Two-sided bounds on the three lowest singlet M = 0⁺ levels of charges −1, −1, +2 with masses 1, 1, ∞ in a plane

Particles 1, 2 and 3 have charges −1, −1, +2 and masses 1, 1, ∞, and move in a continuous plane, with 1/r potentials. The first two are identical, with spin ½. With ħ = 1,
H = p₁²/2 + p₂²/2 − 2/r₁ − 2/r₂ + 1/r₁₂,
where r₁ and r₂ are measured from particle 3.
The singlet M = 0⁺ sector has angular momentum 0, even parity under reflection and symmetry in the positions of 1 and 2. Its continuum starts at E∞ = −8, the 1s energy of the pair (1, 3). Enclose its lowest levels E₁ ≤ E₂ ≤ E₃, relative to the binding energies Bₖ = E∞ − Eₖ.

Bounds and the final ranges are rounded outwards (lower ends down, upper ends up). Gaps, shortfalls and percentages in the text come from the printed numbers, unless stated otherwise.

Dropping the repulsion. Removing the positive term 1/r₁₂ lowers every level and leaves the hydrogenic energies −2/(n₁ − ½)² − 2/(n₂ − ½)², of which those with both particles above 1s lie in the continuum. So E₁ ≥ −16.0000 (1s²), E₂ ≥ −8.8889 (1s2s), E₃ ≥ −8.3200 (1s3s) and E₄ ≥ −8.1633 (1s4s). These products are symmetrized. The radial functions begin 1s ∝ exp(−4r), 2s ∝ (1 − (8/3)r) exp(−(4/3)r), 3s ∝ (1 − 3.2r + 1.28r²) exp(−0.8r) and 4s ∝ (1 − (24/7)r + 1.96r² − 0.249r³) exp(−(4/7)r).

Bazley's projection. Part of the repulsion can be put back: summed over the lowest j of these states, Cauchy–Schwarz gives 1/r₁₂ ≥ Σ |m⟩(D⁻¹)ₘₙ⟨n| with Dₘₙ = ⟨m|r₁₂|n⟩. For 1s², 1s2s, 1s3s and 1s4s,
D ≈ [0.368, −0.0959, −0.0402, −0.0236; −0.0959, 1.76, −0.558, −0.241; −0.0402, −0.558, 4.76, −1.37; −0.0236, −0.241, −1.37, 9.25],
D⁻¹ ≈ [2.77, 0.169, 0.0485, 0.0186; 0.169, 0.607, 0.0807, 0.0282; 0.0485, 0.0807, 0.230, 0.0364; 0.0186, 0.0282, 0.0364, 0.114],
whose diagonal keeps 59%, 70%, 73% and 71% of their mean repulsions 4.71, 0.864, 0.314 and 0.161. Adding such a matrix, unrounded, to the j energies and diagonalizing gives the bounds below, for some of the j tried. States left out keep their energies, and are named in brackets where they set a bound.
j | up to | E₁ ≥ | E₂ ≥ | E₃ ≥ | E₄ ≥
1 | 1s² | −13.2838 | −8.8889 (1s2s) | −8.3200 (1s3s) | −8.1633 (1s4s)
2 | 1s2s | −13.2493 | −8.3200 (1s3s) | −8.3092 | −8.1633 (1s4s)
3 | 1s3s | −13.2422 | −8.3104 | −8.1633 (1s4s) | −8.0988 (1s5s)
4 | 1s4s | −13.2396 | −8.3093 | −8.0988 (1s5s) | −8.0977
5 | 1s5s | −13.2384 | −8.3088 | −8.0977 | −8.0662 (1s6s)
6 | 1s6s | −13.2377 | −8.3085 | −8.0977 | −8.0474 (1s7s)
7 | 1s7s | −13.2373 | −8.3083 | −8.0977 | −8.0471
9 | 1s9s | −13.2369 | −8.3081 | −8.0977 | −8.0471

Temple and Lehmann. Take the bound on E₄ as ρ = −8.0471. No level lies between E₃ and ρ, so (H − E₃)(H + 8.0471) ≥ 0. Any ψ with ⟨H⟩ < −8.0471 and variance σ² then gives E₃ ≥ ⟨H⟩ − σ²/(−8.0471 − ⟨H⟩). Temple's bound uses the third Rayleigh–Ritz function, and Lehmann's the function that maximizes the right-hand side, among
ψ = P(Ω) exp(−4r₁ − 0.68r₂) + P(Ω − 2) exp(−6r₁ − 6r₂) + (1 ↔ 2),
where each P(n) is a polynomial of degree n in r₁, r₂, r₁₂ (absent for n < 0). In a plane 1/r isn't square-integrable, so ‖Hψ‖ is finite only if the poles cancel. P is therefore restricted so that each term has the logarithmic slopes −4 in r₁, −4 in r₂ and 1 in r₁₂ at every contact where it doesn't vanish. The first that qualifies is, to three digits,
(1 − 3.32r₂ + r₁₂ − 3.32r₂r₁₂) exp(−4r₁ − 0.68r₂) + (1 ↔ 2).
For φ = exp(−4r₁ − 0.68r₂), with θᵢ the angle at particle i,
Hφ/φ ≈ −8.2312 − 1.66/r₂ + 1/r₁₂,
[H, r₁₂]φ/φ ≈ −1/r₁₂ + 4 cos θ₁ + 0.68 cos θ₂,
so a factor 1 + r₁₂ cancels φ's pole at r₁₂ = 0. The table gives the Ritz upper bound, that function's variance, the two lower bounds, and the gap from Lehmann to Ritz.
Ω | terms | Ritz | σ² | Temple | Lehmann | gap/B₃ | seconds
3 | 9 | −7.595 | 12.2 | – | – | – | 0.09
4 | 22 | −8.0815 | 0.0520 | −9.6 | −8.170 | 1.0 | 0.2
5 | 44 | −8.0855 | 0.00340 | −8.175 | −8.114 | 0.33 | 0.3
6 | 76 | −8.0857 | 0.00152 | −8.126 | −8.0914 | 0.066 | 0.7
7 | 119 | −8.0858 | 8.30e-5 | −8.0880 | −8.0872 | 0.016 | 1
8 | 175 | −8.08584 | 4.39e-5 | −8.0870 | −8.08651 | 0.0078 | 3
9 | 245 | −8.08584 | 2.42e-5 | −8.08647 | −8.08623 | 0.0045 | 6
Up to Ω = 3 the Ritz value exceeds −8.0471, so no lower bound is given. Interval arithmetic certifies −8.08623 ≤ E₃ ≤ −8.08584, and the upper bound gives the scale B₃ ≈ 0.08584.

Where the slack in E₃ is. By quadrature, each range of the larger distance holds these shares of the Ritz function's probability and variance:
max(r₁, r₂) | probability at Ω = 7 | σ² at Ω = 4 | σ² at Ω = 7
below 0.06 | < 0.1% | 1.3% | 28.0%
0.06 to 0.7 | 0.2% | 71.4% | 66.8%
0.7 to 9 | 53.4% | 24.8% | 4.6%
9 to 20 | 46.2% | 2.5% | 0.5%
above 20 | 0.2% | < 0.1% | 0.1%

Level 2. The lower bound on E₃, rounded down, now serves as ρ = −8.087, with
ψ = P(Ω) exp(−4r₁ − 1.1r₂) + P(Ω − 2) exp(−6r₁ − 6r₂) + (1 ↔ 2). Its first term has Hφ/φ ≈ −8.605 − 1.45/r₂ + 1/r₁₂.
Ω | terms | Ritz | σ² | Temple | Lehmann | gap/B₂ | seconds
2 | 2 | −4.69 | 53.8 | – | – | – | 0.06
3 | 9 | −8.24 | 0.243 | −9.9 | −8.58 | 1.4 | 0.1
4 | 22 | −8.248 | 0.0789 | −8.74 | −8.39 | 0.57 | 0.2
5 | 44 | −8.250 | 0.00314 | −8.270 | −8.262 | 0.048 | 0.3
6 | 76 | −8.2504 | 9.85e-4 | −8.2565 | −8.2540 | 0.014 | 0.9
7 | 119 | −8.2504 | 2.98e-4 | −8.2523 | −8.2517 | 0.0052 | 2
8 | 175 | −8.250463 | 1.63e-4 | −8.25147 | −8.25108 | 0.0025 | 3
9 | 245 | −8.250463 | 9.30e-5 | −8.25104 | −8.25082 | 0.0014 | 6
Up to Ω = 2 the Ritz value exceeds −8.087, so no lower bound is given. At Ω = 3, by the unrounded values, Lehmann gives up about 0.020 in ⟨H⟩ to cut σ² from 0.243 to 0.0480. So −8.25082 ≤ E₂ ≤ −8.250463, and the upper bound gives the scale B₂ ≈ 0.2505.

Lehmann's bound on E₂ at Ω = 7, with other proved values of ρ, each rounded down, and its shortfall from the upper bound −8.250463:
level that ρ bounds, and how | ρ | E₂ ≥ | shortfall/B₂
E₃, Bazley, j = 3 | −8.1633 | −8.2528 | 0.0093
E₃, Bazley, j = 9 | −8.098 | −8.2518 | 0.0053
E₃, as above | −8.087 | −8.2517 | 0.0049
Lehmann's method can also skip a level. Bazley gives E₄ ≥ −8.048, and if (H − E)(H + 8.048) is negative on a two-dimensional space, then two levels lie in between, so E₂ > E. At Ω = 7 that gives E₂ ≥ −8.2515, and cuts the shortfall from 0.0049 to 0.0041 B₂.

Level 1. The lower bound on E₂, rounded down, now serves as ρ = −8.26, with
ψ = P(Ω) exp(−4r₁ − 4r₂) + P(Ω − 2) exp(−15r₁ − 15r₂) + (1 ↔ 2). Its first term has Hφ/φ ≈ −16 + 1/r₁₂.
Ω | terms | Ritz | σ² | Temple | Lehmann | gap/B₁ | seconds
1 | 1 | −11.799 | 3.09 | −12.68 | −12.68 | 0.23 | 0.01
2 | 2 | −11.799 | 3.11 | −12.68 | −12.43 | 0.16 | 0.01
3 | 6 | −11.894 | 0.548 | −12.05 | −11.991 | 0.025 | 0.02
4 | 14 | −11.8985 | 0.178 | −11.948 | −11.928 | 0.0076 | 0.06
5 | 28 | −11.8997 | 0.0234 | −11.9062 | −11.9020 | 5.9e-4 | 0.1
7 | 77 | −11.899821 | 5.38e-4 | −11.89997 | −11.899901 | 2.1e-5 | 0.6
9 | 160 | −11.899822 | 1.04e-4 | −11.899851 | −11.899840 | 4.6e-6 | 2
11 | 285 | −11.8998223 | 4.00e-5 | −11.899834 | −11.8998290 | 1.7e-6 | 7
So −11.8998290 ≤ E₁ ≤ −11.8998223, and the upper bound gives the scale B₁ ≈ 3.900.

What mattered for E₁. With the space at Ω = 7 restricted in one way at a time, the unrounded bounds lie this far from the unrounded Ritz value at Ω = 11, in units of B₁:
restriction | terms | Ritz above | Lehmann below
full space | 77 | 1.5e-7 | 2.0e-5
without exp(−15r₁ − 15r₂) | 55 | 1.9e-5 | 0.0017
Lifting the cusp conditions, at the price of an infinite variance, takes the Ritz excess from 3.2e-4 to 2.3e-5 at Ω = 4 (29 terms), from 2.1e-5 to 3.9e-6 at Ω = 5 (47 terms) and from 1.5e-7 to 1.0e-7 at Ω = 7 (104 terms).

Bazley's slack. At j = 9, with an eigenvector of about 0.999 1s² − 0.035 1s2s − 0.0097 1s3s − 0.0044 1s4s + …, the bound E₁ ≥ −13.2369 falls short of the best upper bound by 0.34 B₁. By the unrounded bounds, adding the single state 2s² recovers 0.0091% of the shortfall, 2p² 0.066% and 2s3s 0.0016%. These gains needn't add, and these states together recover 0.11%.

What follows. Far out, the outer particle feels −1/r, so B = 0.5/ν² defines an effective quantum number ν. The last 3 columns show how far each lower bound falls short of the best upper one, divided by that level's scale.
k | Bₖ | ν | no repulsion | Bazley | Lehmann
1 | 3.8998223 to 3.8998290 | 0.358 to 0.359 | 1.1 | 0.34 | 1.7e-6
2 | 0.250463 to 0.250820 | 1.411 to 1.413 | 2.5 | 0.23 | 0.0014
3 | 0.08584 to 0.08623 | 2.407 to 2.414 | 2.7 | 0.14 | 0.0045